Ground-state phase diagram of the Ising model on the compressed body-centred tetragonal lattice

The infinite compressed body-centred tetragonal lattice consists of the integer points (x, y, z) with all three coordinates even or all odd, with metric R² = 2x² + 2y² + z². Each site has a spin σ = ±1, and H = Σ J σᵢσⱼ − Σ h σᵢ, counting each pair once, with couplings labelled by symmetry class.

class | R² | example | pairs per site
1 | 4 | (0,0,0) to (0,0,2) | 1
2 | 5 | (0,0,0) to (1,1,1) | 4
6′ | 16 | (0,0,0) to (0,0,4), Δz = ±4 | 1

Bound the ground-state energy per site, E₀, for all real J₁, J₂, J₆′ and h.

With spatial averages M = ⟨σ⟩ and C = ⟨σᵢσⱼ⟩, the energy per site is E = −hM + J₁C₁ + 4J₂C₂ + J₆′C₆′. An inequality that holds in every state of a small cluster can be averaged over all the cluster's symmetry images. That makes it a linear constraint on these moments in any configuration, periodic or not. Below, a, b, c, … are the values on a cluster's sites, in order, and brackets give the classes of their pairs. A star marks the image under reversal of all spins.

On the pair a (0,0,0), b (0,0,4) [in class 6′], L₁ = ⟨(1−a)(1−b)⟩ = 1 − 2M + C₆′ ≥ 0.
On (0,0,0), (1,1,1) [in class 2], L₂ = ⟨(1−a)(1−b)⟩ = 1 − 2M + C₂ ≥ 0.
On (0,0,0), (0,0,2) [in class 1], L₃ = ⟨(1−a)(1−b)⟩ = 1 − 2M + C₁ ≥ 0.
On the straight row a (0,0,−2), b (0,0,0), c (0,0,2) [ab, bc in class 1; ac in 6′], ⟨(a−b+c)²⟩ = 3 − 4C₁ + 2C₆′ ≥ 1, as the sum is odd, so L₄ = 1 − 2C₁ + C₆′ ≥ 0.
On (0,0,0), (1,1,1), (0,0,2) [ac in 1; ab, bc in 2], (a−b+c)² ≥ 1 gives L₅ = 1 + C₁ − 2C₂ ≥ 0.
On the sites of L₅, (a+b+c)² ≥ 1 gives L₆ = 1 + C₁ + 2C₂ ≥ 0.
On the sites of L₄, (a+b+c)² ≥ 1 gives L₇ = 1 + 2C₁ + C₆′ ≥ 0.
On a (0,0,−2), b (1,1,−1), c (0,0,0), d (1,1,1), e (0,0,2), add these lines, whose means follow the arrows:
  −(a + e) − 2(b + c + d) → −8M
  2bd + ac + ce → 4C₁
  2(ab + bc + cd + de) → 8C₂
  −2ae → −2C₆′
Over 2⁵ states the least sum is −6, so L₈ = 3 − 4M + 2C₁ + 4C₂ − C₆′ ≥ 0.

These and their starred images, with the obvious 1 − C₆′ ≥ 0, enclose a polytope with 14 vertices, listed here up to reversal. As E is linear, its least value at a vertex bounds E₀ from below.

vertex | k with Lₖ = 0 | M | C₁ | C₂ | C₆′ | E
I | 1, 2, 3, 4, 5 | 1 | 1 | 1 | 1 | J₁ + 4J₂ + J₆′ − h
II | 2, 2*, 4, 6, 8, 8* | 0 | 1 | −1 | 1 | J₁ − 4J₂ + J₆′
III | 3, 3*, 5, 6, 7, 8, 8* | 0 | −1 | 0 | 1 | J₆′ − J₁
IV | 1, 3, 5, 7 | 1/3 | −1/3 | 1/3 | −1/3 | (4J₂ − J₁ − J₆′ − h)/3
V | 1, 2, 3, 6, 7, 8 | 1/3 | −1/3 | −1/3 | −1/3 | (−J₁ − 4J₂ − J₆′ − h)/3
VI | 2, 3, 8 | 1/2 | 0 | 0 | 1 | (2J₆′ − h)/2
VII | 1, 1*, 4, 5, 7 | 0 | 0 | 1/2 | −1 | 2J₂ − J₆′
VIII | 1, 1*, 4, 6, 7 | 0 | 0 | −1/2 | −1 | −2J₂ − J₆′
IX | 1, 2, 4, 6 | 1/5 | 1/5 | −3/5 | −3/5 | (J₁ − 12J₂ − 3J₆′ − h)/5

Periodic structures realize these:
I: σ = +1 everywhere.
II: σ = −1 only where x ≡ 0 mod 2 (2-site cell).
III: σ = −1 only where x − z ≡ 0 mod 4 (2-site cell).
IV: σ = −1 only where x − z ≡ 0 mod 3 (3-site cell).
V: σ = −1 only where z ≡ 0 mod 3 (3-site cell).
VI: σ = −1 only where z ≡ 0 mod 4 (4-site cell).
VII: σ = −1 only where x − z ≡ 0, 2 mod 8 (4-site cell).
VIII: σ = −1 only where 3x − z ≡ 0, 2 mod 8 (4-site cell).
IX: σ = −1 only where z ≡ 0, 2 mod 5 (5-site cell).

As all 14 are realized, the bound is always exact. A realized vertex is a ground state wherever no adjacent vertex (in brackets) is lower, for example:
VII: J₁ + 2J₂ + 2J₆′ ≥ h (I), J₁ + 2J₂ + 2J₆′ + h ≥ 0 (I*), 2J₆′ ≥ J₁ + 2J₂ + h (IV), 2J₆′ + h ≥ J₁ + 2J₂ (IV*), J₂ ≤ 0 (VIII).
VIII: 2J₂ + 2J₆′ ≥ J₁ + h (V), 2J₂ + 2J₆′ + h ≥ J₁ (V*), J₂ ≥ 0 (VII), J₁ + 2J₆′ ≥ 2J₂ + h (IX), J₁ + 2J₆′ + h ≥ 2J₂ (IX*).
IX: J₁ + 8J₂ + 2J₆′ ≥ h (I), 4J₁ + 8J₆′ + h ≥ 8J₂ (II), 8J₂ + 2J₆′ ≥ 4J₁ + h (V), 2J₂ + h ≥ J₁ + 2J₆′ (VIII).

The last table starts from the box in which each moment has its own range, and admits the Lₖ by cluster size. It counts the region's vertices and those that a structure realizes. The searches whose results were kept took 0.02 s, with candidate clusters and inequalities already listed.

inequalities | vertices | realized | relative volume
none | 16 | 2 | 10.2
up to 2 sites | 9 | 3 | 2.56
up to 3 sites | 14 | 12 | 1.02
up to 5 sites | 14 | 14 | 1.00